Temple's bound by hand for the lowest Pᵉ level of charges −1, −1, +3 with masses 8, 1, 20

Particles 1, 2 and 3 have charges −1, −1, +3 and masses 8, 1, 20, and move in continuous space. With ħ = 1,
H = p₁²/16 + p₂²/2 + p₃²/40 − 3/r₁ − 3/r₂ + 1/r₁₂,
where r₁ and r₂ are measured from particle 3 and p₃ = −p₁ − p₂.
The Pᵉ sector has L = 1 and even parity. It has no s orbitals, so its continuum starts at E∞ = −45/7, the 2p energy of the pair (1, 3), whose reduced mass is 40/7. Enclose its lowest level E₁ with a single exponential, relative to the binding energy B = E∞ − E₁.

Bounds are rounded outwards (lower ones down, upper ones up). Gaps and the final percentages come from the printed numbers.

Removing the recoil. Particle 3's kinetic energy and a share of particle 1's attraction form a hydrogenic problem, with no s wave in this sector, so p₃²/40 − 0.857/r₁ ≥ −20 × 0.857²/8. That leaves an atom with a fixed centre:
H ≥ H′ = p₁²/16 + p₂²/2 − 2.143/r₁ − 3/r₂ + 1/r₁₂ − 1.836122…

The next level. Removing the positive term 1/r₁₂ lowers the first levels to −7.55357… (2p2p), −6.92857… (2p3p), −6.70982… (2p4p) and −6.60857… (2p5p). On 2p2p, 2p3p and 2p4p, r₁₂ has the matrix D ≈ [1.6967, −0.58259, −0.24271; −0.58259, 4.1801, −1.2497; −0.24271, −1.2497, 7.6743], and by Cauchy–Schwarz 1/r₁₂ is at least the operator that is D⁻¹ on them and 0 elsewhere (Bazley's projection). Adding D⁻¹ to their energies gives [−6.92531, 0.09829, 0.03587; 0.09829, −6.66172, 0.04656; 0.03587, 0.04656, −6.57080], with eigenvalues −6.9589, −6.6623 and −6.5366. 2p5p and the higher states stay put, so, rounding down, E₂ ≥ −6.663. With no level in between, (H − E₁)(H + 6.663) ≥ 0, which is Temple's E₁ ≥ ⟨H⟩ − σ²/(−6.663 − ⟨H⟩) for a state with ⟨H⟩ < −6.663 and variance σ².

An uncorrelated function. Take φ = A exp(−8.57r₁ − 0.5r₂), with wⱼ = xⱼ + iyⱼ, A = w₁z₂ − z₁w₂ and θᵢ the angle at particle i:
Hφ/φ ≈ −6.557679 − 0.0005/r₁ − 1.95/r₂ + 1/r₁₂ − 0.21425 cos θ₃.
Here ⟨1/r₁⟩ = 4.285, ⟨1/r₂⟩ = 0.25, ⟨1/r₁₂⟩ ≈ 0.249163 and ⟨cos θ₃⟩ = 0, so ⟨H⟩ ≈ −6.557679 − 0.002143 − 0.487500 + 0.249163 = −6.798159, which rounds up to −6.7981. Also ⟨1/r₁₂²⟩ ≈ 0.0825249, ⟨1/r₁²⟩ ≈ 24.4816, ⟨1/(r₁r₁₂)⟩ ≈ 1.06885, ⟨1/r₂²⟩ = 1/12, ⟨1/(r₂r₁₂)⟩ ≈ 0.0826114, ⟨cos² θ₃⟩ = 0.2 and ⟨cos θ₃/r₁₂⟩ ≈ 0.00474226. The covariances of 1/r₁, 1/r₂, 1/r₁₂ and cos θ₃ are
[6.1204, 0, 0.0011865, 0; 0, 0.020833, 0.020321, 0; 0.0011865, 0.020321, 0.020443, 0.0047423; 0, 0, 0.0047423, 0.20000].
Weighted by the coefficients in Hφ/φ, the diagonal gives 0.000002 + 0.079217 + 0.020443 + 0.009181 and the cross terms −0.081285, so σ² ≈ 0.02756. Subtracting 0.02756/0.1351 gives −7.0021 ≤ E₁ ≤ −6.7981.

A correlated function. Take φ = A exp(−8.57r₁ − 0.4r₂ − 0.1r₁₂):
Hφ/φ ≈ −6.51605 − 0.0005/r₁ − 2.16/r₂ + 1.225/r₁₂ − 0.107125 cos θ₁ − 0.04 cos θ₂ − 0.1714 cos θ₃.
Here ⟨1/r₁⟩ ≈ 4.28733, ⟨1/r₂⟩ ≈ 0.249833, ⟨1/r₁₂⟩ ≈ 0.249331, ⟨cos θ₁⟩ ≈ 0.0465183, ⟨cos θ₂⟩ ≈ 0.996655 and ⟨cos θ₃⟩ ≈ 0.0116296, so ⟨H⟩ ≈ −6.51605 − 0.00214 − 0.53964 + 0.30543 − 0.00498 − 0.03987 − 0.00199 = −6.79924, which rounds up to −6.7992. The covariances of 1/r₁, 1/r₂, 1/r₁₂, cos θ₁, cos θ₂ and cos θ₃ are
[6.12440, 2.37120e-4, 9.48479e-4, −0.0397486, 0.00474240, −0.00993715; 2.37120e-4, 0.0207545, 0.0203212, 0.00474240, −7.64460e-4, −8.92019e-6; 9.48479e-4, 0.0203212, 0.0205202, −3.53217e-5, −7.56768e-4, 0.00474240; −0.0397486, 0.00474240, −3.53217e-5, 0.199776, −1.76609e-4, −0.198743; 0.00474240, −7.64460e-4, −7.56768e-4, −1.76609e-4, 7.98260e-5, −1.78404e-4; −0.00993715, −8.92019e-6, 0.00474240, −0.198743, −1.78404e-4, 0.200072].
Weighted by the coefficients in Hφ/φ, the diagonal gives 0.000002 + 0.096832 + 0.030793 + 0.002293 + 0.0000001 + 0.005878 and the cross terms −0.114701, so σ² ≈ 0.021097. Subtracting 0.021097/0.1362 gives −6.9541 ≤ E₁ ≤ −6.7992.

For scale, a separate calculation with 111 Hylleraas terms gives −6.9146615 ≤ E₁ ≤ −6.9146603, whose upper end gives B ≈ 0.486. These are several choices of exp(−αr₁ − βr₂ + γr₁₂), some tuned on a coarse grid:
choice | α, β, γ | E₁ ≤ | σ² | E₁ ≥ | gap/B
hydrogenic | 60/7, 10/7, 0 | −6.8036 | 0.183 | −8.11 | 2.7
tuned for ⟨H⟩ at γ = 0 | 8.57, 1, 0 | −6.90999 | 0.02883 | −7.0268 | 0.24
tuned for Temple at γ = 0 | 8.57, 0.5, 0 | −6.7981 | 0.02756 | −7.0021 | 0.42
tuned for ⟨H⟩ | 8.57, 0.8, −0.2 | −6.9134 | 0.0122 | −6.9622 | 0.10
tuned for Temple | 8.57, 0.4, −0.1 | −6.7992 | 0.021097 | −6.9541 | 0.32
exact cusps | 60/7, 10/7, 4/9 | −6.8744 | 0.231 | −7.97 | 2.3

One more term, ψ = (1 + t f) A exp(−8.57r₁ − 0.4r₂ − 0.1r₁₂), with t chosen for the lower bound:
f | t | E₁ ≤ | σ² | E₁ ≥ | gap/B
r₁₂ | −0.019 | −6.8091 | 0.02099 | −6.9528 | 0.30
r₁₂² | −0.0021 | −6.8094 | 0.0209 | −6.9522 | 0.29
r₁r₂ cos θ₃ | 0.0047 | −6.7992 | 0.020774 | −6.9518 | 0.31
The table leaves out f = (r₁ − r₂)², r₁r₂, r₁, r₂, r₂² and (r₁₂ − r₂), each of which removes under 3% of the lower bound's error. For f = r₁r₂ cos θ₃, in Lehmann's form, E₁ ≥ −6.663 + ‖(H + 6.663)ψ‖²/⟨ψ|H + 6.663|ψ⟩ ≈ −6.663 − (0.039661 − 0.12837t + 13.685t²)/(0.13625 + 0.029049t − 2.6472t²), which at t = 0.0047 is at least −6.9518.

Measured from −6.9146603, that function's upper bound is 24% of B higher and its lower bound 7.6% lower, against 130% without repulsion. Bazley's small matrix itself gives E₁ ≥ −6.959, which is 9.1% lower.